Two-electron density-matrix bounds for GaCl, (8e, 7o)

The bond length is set to 2.22 Å. H is the Coulomb Hamiltonian of 8 electrons in the 7 natural orbitals of a ¹A₁ CASSCF/cc-pVDZ solution, with 20 inner orbitals (11 a₁, 1 a₂, 4 b₁, 4 b₂) kept full. This finite model is defined by its integrals in double precision, and its lower bounds say nothing about the continuum.

Orbitals (C2v labels; main atomic weights):
1 (b₁), 2 (b₂): Cl 3pπ
3 (a₁): σ; Cl 3p 79%, Ga 4p 11%
4 (a₁): σ on Ga; Ga 4s 84%, Ga 4p 12%
5 (b₁), 6 (b₂): Ga 4pπ
7 (a₁): σ*; Ga 4p 56%, Cl 3p 14%, non-valence 19%

The determinant Φ with occupations |2222000⟩ lies at −2382.7922 hartree. E is H's lowest singlet eigenvalue, in millihartree (mEh) from there, and −E will be called the correlation energy. How closely does each positivity condition bound E, and what does it forbid?

Energy bounds are rounded outwards (lower ones down, upper ones up). The gaps and percentages that follow come from the printed numbers, and are rounded down where marked ≥.

⟨H⟩ is linear in the one- and two-electron density matrices (the moments), so its minimum under conditions that every state obeys is a lower bound, here certified in interval arithmetic. The minimizing moments are called the optimum. With annihilators a, occupations n = a†a and their total N, ⟨B†B⟩ ≥ 0 for any linear combination B of monomials aa (D), a†a† (Q) or a†a (G). For aaa (T1) or a†aa (T2), the three-electron terms cancel in ⟨B†B + BB†⟩ ≥ 0. The moments are spin-invariant, and obey the sum rules ⟨X(N − 8)⟩ = ⟨XS_z⟩ = 0 for X = 1 or a†a. So the 8 electrons form 10 singlet and 18 triplet pairs, and the 6 holes 6 and 9. The 209 distinct moments fill blocks of these sizes.
operators | A₁ | A₂ | B₁ | B₂
D, Q, spin 0 | 12 | 4 | 6 | 6
D, Q, spin 1 | 5 | 4 | 6 | 6
G, spin 0 | 17 | 8 | 12 | 12
G, spin 1 | 17 | 8 | 12 | 12
T1, spin 1/2 | 32 | 24 | 28 | 28
T1, spin 3/2 | 7 | 12 | 8 | 8
T2, spin 1/2 | 99 | 72 | 86 | 86
T2, spin 3/2 | 39 | 36 | 36 | 36

H couples Φ by V = 79 mEh to a function with occupations |2220200⟩ that lies Δ = 481 above it, so those two alone reach about Δ/2 − √(V² + Δ²/4) = −13. Full CI (142 ¹A₁ functions) gives a state Ψ with the leading weights |2222000⟩ 0.945, |2220200⟩ 0.020, |2220020⟩ 0.020, |2202002⟩ 0.0040, |1212101⟩ 0.0023, |2112011⟩ 0.0023 and occupations 1.995, 1.995, 1.986, 1.914, 0.046, 0.046, 0.018. Ψ proves E ≤ −40.2125 and is numerically exact, so a lower bound's gap to that is its own slack. Among cheaper upper bounds, CISD (30 functions) gives −38.65, CISDT (72 functions) gives −39.53 and CISDTQ (121 functions) gives −40.1978.

In the ladder, Pauli caps each spin orbital at one electron. An eigenvalue is the least value of a condition's mean square over B with coefficients of norm 1, and the last column has those below −10⁻⁵ of the next two conditions, at each optimum.
conditions | E ≥ | gap | gap over −E | seconds | eigenvalues
D | −2493 | 2452.7875 | 6100% | 0.02 | Q −2.9, G −12
D+Pauli | −1831 | 1790.7875 | 4453% | 0.02 | Q −1.0, G −4.9
DQ | −117.7 | 77.4875 | 193% | 0.03 | G −0.54, T1 −0.13
DG | −49.37 | 9.1575 | 23% | 0.04 | Q −0.026, T1 −0.016
DQG | −43.25 | 3.0375 | 7.6% | 0.05 | T1 −0.0035, T2 −0.0054
DQG+T1 | −41.537 | 1.3245 | 3.3% | 0.1 | T2 −0.0017
DQG+T2 | −40.2617 | 0.0492 | 0.12% | 0.5 | –
DQG+T1+T2 | −40.2616 | 0.0491 | 0.12% | 0.6 | –

D alone lets orbital 4 [σ on Ga] hold 3.94 electrons, and Pauli closes 27% of the D gap.

The D+Pauli optimum violates Q, for example on orbital 4 [σ on Ga]. For B = a†₄↑a†₄↓, B†B = (1−n₄↑)(1−n₄↓) = 1 − n₄↑ − n₄↓ + n₄↑n₄↓ has the mean 0.042 in Ψ, but −0.856 in that optimum. In all, Q closes 96% of the D+Pauli gap. Imposing this inequality alone gives E ≥ −1721, or 6.4% of the gain from Q.

The DQ optimum violates G, for example on orbital 4 [σ on Ga]. For B = a†₄↑a₄↓, B†B = (1−n₄↑)n₄↓ = n₄↓ − n₄↑n₄↓ has the mean 0.001 in Ψ, but −0.032 in that optimum. In all, G closes 96% of the DQ gap. Imposing this inequality alone gives E ≥ −114.5, or 4.3% of the gain from G.

The DG optimum violates Q, for example on orbitals 1, 2 [Cl 3pπ]. Take B₁ = a†₂↑a†₂↓ and B₂ = a†₁↑a†₁↓.
rounded mean of | Ψ | DG
B₁†B₁ = (1−n₂↑)(1−n₂↓) = 1 − n₂↑ − n₂↓ + n₂↑n₂↓ | 0.000 | −0.003
B₂†B₂ = (1−n₁↑)(1−n₁↓) = 1 − n₁↑ − n₁↓ + n₁↑n₁↓ | 0.000 | −0.003
B₁†B₂ = a₂↓a₂↑a†₁↑a†₁↓ = a†₁↑a†₁↓a₂↓a₂↑ | 0.000 | −0.008
The last column's −0.003 for B₁ is already impossible, and the cross term makes it worse. For B = B₁ + B₂, ⟨B†B⟩ = −0.003 − 0.003 − 2×0.008 = −0.022, against 0.000 in Ψ. In all, Q closes 67% of the DG gap. Imposing this 2×2 block alone gives E ≥ −48.74, or 10% of the gain from Q. All of Q on these 2 orbitals gives E ≥ −48.44, or 15% of that gain.

The DQG optimum violates T1, for example on orbitals 4 [σ on Ga], 5, 6 [Ga 4pπ] and 7 [σ*]. Take B₁ = a₇↓a₇↑a₅↑, B₂ = a₆↓a₆↑a₅↑ and B₃ = a₅↑a₄↓a₄↑ (braces are anticommutators).
rounded mean of | Ψ | DQG
{B₁†, B₁} = n₅↑n₇↑n₇↓ + (1−n₅↑)(1−n₇↑)(1−n₇↓) = 1 − n₅↑ − n₇↑ − n₇↓ + n₅↑n₇↑ + n₅↑n₇↓ + n₇↑n₇↓ | 0.9666 | 0.9672
{B₂†, B₂} = n₅↑n₆↑n₆↓ + (1−n₅↑)(1−n₆↑)(1−n₆↓) | 0.9524 | 0.9475
{B₃†, B₃} = n₄↑n₄↓n₅↑ + (1−n₄↑)(1−n₄↓)(1−n₅↑) | 0.0234 | 0.0242
{B₁†, B₂} = [n₅↑ + (1−n₅↑)]a†₇↑a†₇↓a₆↓a₆↑ = a†₇↑a†₇↓a₆↓a₆↑ | 0.0047 | 0.0080
{B₁†, B₃} = [n₅↑ + (1−n₅↑)]a†₇↑a†₇↓a₄↓a₄↑ = a†₇↑a†₇↓a₄↓a₄↑ | −0.0304 | −0.0442
{B₂†, B₃} = [n₅↑ + (1−n₅↑)]a†₆↑a†₆↓a₄↓a₄↑ = a†₆↑a†₆↓a₄↓a₄↑ | −0.1397 | −0.1512
For B = B₁ + 3B₂ + 17B₃, the last column gives ⟨B†B + BB†⟩ = 0.9672 + 9×0.9475 + 289×0.0242 + 6×0.0080 − 34×0.0442 − 102×0.1512 = −0.3887, against 1.0460 in Ψ. In all, T1 closes 56% of the DQG gap. Imposing this 3×3 block alone gives E ≥ −43.21, or 2.3% of the gain from T1. All of T1 on these 4 orbitals gives E ≥ −43.09, or 9.3% of that gain.

The DQG optimum violates T2, for example on orbitals 3 [σ], 5 [Ga 4pπ] and 7 [σ*]. Take B₁ = a†₇↓a₅↓a₃↑ and B₂ = a†₅↑a₇↑a₃↑.
rounded mean of | Ψ | DQG
{B₁†, B₁} = n₃↑n₅↓(1−n₇↓) + (1−n₃↑)(1−n₅↓)n₇↓ = n₇↓ + n₃↑n₅↓ − n₃↑n₇↓ − n₅↓n₇↓ | 0.0257 | 0.0280
{B₂†, B₂} = n₃↑(1−n₅↑)n₇↑ + (1−n₃↑)n₅↑(1−n₇↑) | 0.0021 | 0.0007
{B₁†, B₂} = [n₃↑ + (1−n₃↑)]a†₅↑a†₅↓a₇↓a₇↑ = a†₅↑a†₅↓a₇↓a₇↑ | 0.0047 | 0.0080
In the last column the cross term's size exceeds the Cauchy–Schwarz limit √(0.0280×0.0007) = 0.0044. For B = B₁ − 3B₂, ⟨B†B + BB†⟩ = 0.0280 + 9×0.0007 − 6×0.0080 = −0.0137, against 0.0164 in Ψ. In all, T2 closes 98% of the DQG gap. Imposing this 2×2 block alone gives E ≥ −43.20, or 1.7% of the gain from T2. All of T2 on these 3 orbitals gives E ≥ −43.19, or 2.0% of that gain.

The DQG+T1 optimum violates T2, for example on orbitals 3 [σ] and 4 [σ on Ga]. Take B₁ = a†₃↓a₄↑a₃↑ and B₂ = a†₄↓a₄↑a₃↑.
rounded mean of | Ψ | DQG+T1
{B₁†, B₁} = n₃↑(1−n₃↓)n₄↑ + (1−n₃↑)n₃↓(1−n₄↑) = n₃↓ − n₃↑n₃↓ + n₃↑n₄↑ − n₃↓n₄↑ | 0.0025 | 0.0023
{B₂†, B₂} = n₃↑n₄↑(1−n₄↓) + (1−n₃↑)(1−n₄↑)n₄↓ | 0.0008 | 0.0006
{B₁†, B₂} = −[n₃↑n₄↑ − (1−n₃↑)(1−n₄↑)]a†₄↓a₃↓ = (1 − n₃↑ − n₄↑)a†₄↓a₃↓ | −0.0013 | −0.0017
In the last column the cross term's size exceeds the Cauchy–Schwarz limit √(0.0023×0.0006) = 0.0012. For B = B₁ + 2B₂, ⟨B†B + BB†⟩ = 0.0023 + 4×0.0006 − 4×0.0017 = −0.0021, against 0.0005 in Ψ. In all, T2 closes 96% of the DQG+T1 gap. Imposing this 2×2 block alone gives E ≥ −41.502, or 2.7% of the gain from T2. All of T2 on these 2 orbitals gives E ≥ −41.502, or 2.7% of that gain.

The optima's moments, here and above, are uncertified. In this selection, n with no arrow counts both spins.
rounded mean of | Ψ | DQG+T1+T2 | DQG+T1 | DQG | DQ
n₁, n₂ | 1.995 | 1.995 | 1.994 | 1.993 | 1.879
n₃ | 1.986 | 1.986 | 1.985 | 1.983 | 1.927
n₄ | 1.914 | 1.914 | 1.911 | 1.903 | 1.840
n₅, n₆ | 0.046 | 0.046 | 0.049 | 0.054 | 0.193
n₇ | 0.018 | 0.018 | 0.020 | 0.020 | 0.088
a†₅↑a†₅↓a₄↓a₄↑ | −0.140 | −0.140 | −0.143 | −0.151 | −0.210
a†₇↑a†₇↓a₃↓a₃↑ | −0.064 | −0.064 | −0.067 | −0.072 | −0.177
a†₇↑a†₇↓a₄↓a₄↑ | −0.030 | −0.031 | −0.036 | −0.044 | −0.137

So −40.2616 ≤ E ≤ −40.2125. CISD provably holds at least 38.65/43.25 ≥ 89.3% of the correlation energy by DQG, and 38.65/40.2616 ≥ 95.9% by DQG+T1+T2.